Is there a gap in a qutrit chain with the moves 01 ↔ 10, 02 ↔ 20 and 12 ↔ 21?

Each site of an infinite chain has the states |0⟩, |1⟩, |2⟩, and H = Σhᵢ, where hᵢ acts on 2 consecutive sites as 3P₁ + 2P₂ + P₃ + P₄, with orthogonal projectors on
P₁: 3|01⟩ − |10⟩
P₂: 2|02⟩ + |20⟩
P₃: |12⟩ − 3|21⟩
P₄: |11⟩
Bound Δ, the infimum of the positive spectrum over all finite defects and domain walls between zero-energy states.

All bounds are rounded outwards (lower ones down, upper ones up). The percentage after “at least” comes from the printed bounds, and is rounded down.

The moves conserve the counts N(1) and N(2). Up to period 3, the repeating patterns on which no term acts are 0 and 2.

Upper bounds. H maps a finite defect in such patterns only to other shapes and positions of it, and any positive level among these is at least Δ (z is the Bloch phase per step, tried at ±1). A search of hundreds of defects for low levels gave these examples:
- …000 1 000… only hops, in steps of 1. On it 10H = 30 − 9z − 9z⁻¹. At z = 1 this is 6/5.
- …000 2 000… only hops, in steps of 1. On it 5H = 10 + 4z + 4z⁻¹. At z = −1 this is 2/5.

On 3 sites, h₁+h₂ splits the strings on which it acts into connected classes:
001 010 100: [[27,−9,0], [−9,30,−9], [0,−9,3]]/10, eigenvalues 0, 21/10, 39/10
002 020 200 (and 1 more with this spectrum): [[8,4,0], [4,10,4], [0,4,2]]/5, eigenvalues 0, 6/5, 14/5
011 101 110: [[37,−9,0], [−9,30,−9], [0,−9,13]]/10, characteristic polynomial 100x³ − 800x² + 1819x − 1038, eigenvalues 0.863, 2.73, 4.41
012 021 102 120 201 210: [[28,−3,−9,0,0,0], [−3,25,0,0,8,0], [−9,0,19,8,0,0], [0,0,8,5,0,−3], [0,8,0,0,31,−9], [0,0,0,−3,−9,12]]/10, eigenvalues 0, 0.847, 1.63, 2.20, 3.42, …
111: 2
112 121 211: [[11,−3,0], [−3,10,−3], [0,−3,19]]/10, eigenvalues 7/10, 13/10, 2
122 212 221: [[1,−3,0], [−3,10,−3], [0,−3,9]]/10, eigenvalues 0, 7/10, 13/10

Lower bounds. Let εₘ be the least nonzero level of m consecutive terms with open ends. Terms more than 1 apart commute, so their products are ≥ 0, and ‖h‖ ≤ 3. Squaring the block and adding its translates, as Knabe did, then gives Δ ≥ (mεₘ − 3)/(m − 1), which no length below makes positive. Gosset and Mozgunov's weights j(m + 1 − j) on the terms give (28/27)(ε₆ − 9/28) at m = 6. A semidefinite program also finds a γ for which H² − γH splits into positive m-term pieces and positive distant products, so Δ ≥ γ.
m | largest matrix | εₘ ≥ | in the class of | Gosset–Mozgunov | unknowns in the program | γ | seconds
2 | 6 | 7/10 | 112 | none | 4 | 0.399999 | 0.04
3 | 12 | 0.5757 | 1122 | none | – | not run | 0.01
4 | 30 | 0.5145 | 11222 | none | – | not run | 0.03
5 | 90 | 0.4803 | 112222 | 0.0565 | – | not run | 0.2
6 | 210 | 0.4594 | 1122222 | 0.143 | – | not run | 0.2

A short certificate, checked exactly, is M = {h₁,h₂} + ΣᵢΣ_P aᵢ(P) g(P) Pᵢ ≥ 0, where h = Σg(P) P:
projector | g | a₁, a₂ | g − Σa
P₁ | 3 | 3/2, 11/10 | 2/5
P₂ | 2 | 4/5, 4/5 | 2/5
P₃ | 1 | 3/10, 3/10 | 2/5
P₄ | 1 | 1/2, 1/10 | 2/5
The anticommutators have total weight 1 at distance 1, as in H², and farther terms commute and have products ≥ 0. So the translates of M add up to at most H² − (2/5)H, and Δ ≥ 2/5. On each class of connected states on which a term acts, M is
001 010 100: [[297,−342,81], [−342,600,−162], [81,−162,45]]/100, characteristic polynomial x(2500x² − 23550x + 17199), eigenvalues 0, 0.798, 8.62
002 020 200 (and 1 more with this spectrum): [[32,48,16], [48,72,24], [16,24,8]]/25, eigenvalues 0 (×2), 112/25
011 101 110: [[955,−468,81], [−468,504,−216], [81,−216,143]]/100, eigenvalues 0.153, 3.08, 12.8
012 021 102 120 201 210: [[462,−138,−288,−72,−24,0], [−138,443,27,0,352,−72], [−288,27,269,96,0,−24], [−72,0,96,43,27,−30], [−24,352,0,27,545,−216], [0,−72,−24,−30,−216,114]]/100, eigenvalues 0, 0.0220, 0.522, 2.11, 6.63, …
111: 13/5
112 121 211: [[73,−42,9], [−42,48,−66], [9,−66,217]]/100, characteristic polynomial 1250x³ − 4225x² + 2945x − 132, eigenvalues 0.0481, 0.905, 2.43
122 212 221: [[3,−12,9], [−12,48,−36], [9,−36,27]]/100, eigenvalues 0 (×2), 39/50

The certificate meets the last defect's level, so Δ = 2/5 exactly. The level ε₆ exceeds Δ by at least 14%.